Certifying the spin gap of an 11-site piece of the triangular lattice in the attractive Hubbard model

The sites, with one orbital each, lie on a triangular grid:

 1   2
   3   4   5   6
         7       8
           9  10  11

The 15 nearest-neighbour bonds are 1–2–3–4–5–6, 9–10–11, 1–3, 2–4, 4–7, 5–7, 6–8, 7–9, 8–10 and 8–11. The Hamiltonian is H = −t Σ hᵢⱼ + Σ εᵢnᵢ + U Σ nᵢ↑nᵢ↓, where hᵢⱼ = Σσ (c†ᵢσ cⱼσ + h.c.) hops along a bond. Here t = 1 and U = −2, so energies are in units of t. The site energy εᵢ is 3 on site 1, and 0 elsewhere.

For 12 electrons in this finite lattice model, E(S) is the lowest energy with total spin S. Which spin lies lowest, and by how much?

Bounds are rounded outwards (lower ones down, upper ones up). Gaps and percentages come from the rounded numbers.

The one-electron levels are −2.840, −2.295, −1.429, −1, 0.184, 1 (twice), 1.188, 1.674, 2 and 3.518, so 12 free electrons leave an open shell, with two in the two orbitals at 1. Lieb's theorem for attraction gives a singlet ground state, but not the size of the gap. The table has the first four of the six possible spins.

S | multiplets | free electrons | E(S) ≤ (Lanczos vector)
0 | 60,984 | −12.76 | −21.083
1 | 98,010 | −12.76 | −20.097
2 | 45,375 | −11.76 | −18.296
3 | 8,470 | −9.08 | −14.545

The trial states suggest Δ = E(1) − E(0) ≈ 0.986, but a positive lower bound on Δ needs a lower bound on E(1) above −21.083. We minimize ⟨H⟩ over moments for which ⟨A†B⟩ is a positive semidefinite matrix, and verify the dual solution in interval arithmetic. The sector enters as ⟨A†Z⟩ = 0 for Z = Σnᵢ − 12 and the total Sᶻ − S and S⁺, which annihilate a multiplet's top state. Moments are averaged over the four permutations of the sites that preserve H. Rung 0 draws A and B from 1, cᵢσ, nᵢ, nᵢ↑nᵢ↓, cᵢ↑cᵢ↓ and the spins Sᵢ, and each later rung adds a family, all together with adjoints, spin-rotated images and i ↔ j.

rung | added | moments | seconds | E(0) ≥ | E(1) ≥ | Δ ≥ | Δ ≤
0 | – | 206 and 373 | 0.2 | −24.761 | −22.761 | −1.678 | 4.664
1 | nᵢ↓cᵢ↑ on the 11 sites | 286 and 533 | 0.2 | −21.708 | −20.752 | 0.331 | 1.611
2 | c†ⱼ↓cᵢ↑cᵢ↓ on the 15 bonds | 650 and 1257 | 1.3 | −21.589 | −20.609 | 0.474 | 1.492
3 | nᵢcⱼ↑ on the 15 bonds | 1222 and 2389 | 5.2 | −21.214 | −20.298 | 0.785 | 1.117
4 | c†ᵢσ cⱼσ′ and cᵢσ cⱼσ′ on the 15 bonds | 1596 and 3395 | 17 | −21.211 | −20.291 | 0.792 | 1.114

Rung 1 is the first to prove Δ > 0, and the last bracket is 33% as wide as the expected gap. For the other spins, rung 0 without the condition on S⁺ gives E(S) ≥ −19.757 for all S ≥ 2. So the ground state is a singlet, and these bounds put every other spin at least 0.792 higher. The differences of each rung's two lower bounds, 0.956, 0.980, 0.916 and 0.920 from rung 1 on, are only estimates. At rung 2, a rotation-invariant mixture with only ⟨S²⟩ ≥ 2 has 650 moments and gives E(1) ≥ −21.589, a loss of 0.980. Keeping Sᶻ = 1 but dropping the condition on S⁺ gives −20.609, with no loss at these digits.

Some uncertified moments at rung 4, beside the symmetry-averaged trial states', are:

moment | S = 0, optimum | S = 0, trial | S = 1, optimum | S = 1, trial
⟨Sᶻ₁⟩ | 0.000 | 0.000 | 0.009 | 0.007
⟨Sᶻ₂⟩ | 0.000 | 0.000 | 0.172 | 0.232
⟨Sᶻ₄⟩ | 0.000 | 0.000 | 0.055 | 0.033
⟨Sᶻ₅⟩ | 0.000 | 0.000 | 0.105 | 0.120
⟨Sᶻ₆⟩ | 0.000 | 0.000 | 0.051 | 0.021
⟨Sᶻ₈⟩ | 0.000 | 0.000 | 0.106 | 0.096
⟨Sᶻ₁₁⟩ | 0.000 | 0.000 | 0.070 | 0.022
⟨h₁₂⟩ | 0.556 | 0.553 | 0.575 | 0.565
⟨h₂₃⟩ | 0.086 | −0.227 | 0.807 | 0.652
⟨h₂₄⟩ | 0.658 | 0.634 | 0.721 | 0.747
⟨h₄₅⟩ | 1.004 | 1.053 | 0.934 | 0.981
⟨h₅₆⟩ | 0.930 | 0.884 | 0.956 | 0.880
⟨h₅₇⟩ | 1.023 | 1.149 | 0.692 | 0.672
⟨h₆₈⟩ | 1.087 | 1.083 | 1.095 | 1.122
⟨h₈,₁₀⟩ | 0.879 | 0.928 | 0.705 | 0.526
electrons per orbital at 0.184 | 1.886 | 1.910 | 1.828 | 1.905
electrons per orbital at 1.000 | 0.944 | 1.005 | 0.862 | 0.997
electrons per orbital at 1.188 | 0.226 | 0.087 | 0.440 | 0.083
electrons per orbital at 1.674 | 0.071 | 0.063 | 0.076 | 0.069

For other values of U the first rungs give these lower bounds on Δ.

U | E(0) ≤ | E(1) ≤ | difference | rung 1 | rung 2 | rung 3
−8 | −51.887 | −46.877 | 5.010 | 2.983 | 3.550 | 4.281
1 | −9.525 | −9.520 | 0.005 | −0.201 | −0.166 | −0.082
2 | −6.590 | −6.577 | 0.013 | −0.624 | −0.549 | −0.315
4 | −1.625 | −1.618 | 0.007 | −1.460 | −1.331 | −0.817
8 | 5.010 | 5.081 | 0.071 | −2.209 | −2.087 | −1.164
16 | 14.586 | 14.646 | 0.060 | −2.460 | −2.385 | −0.948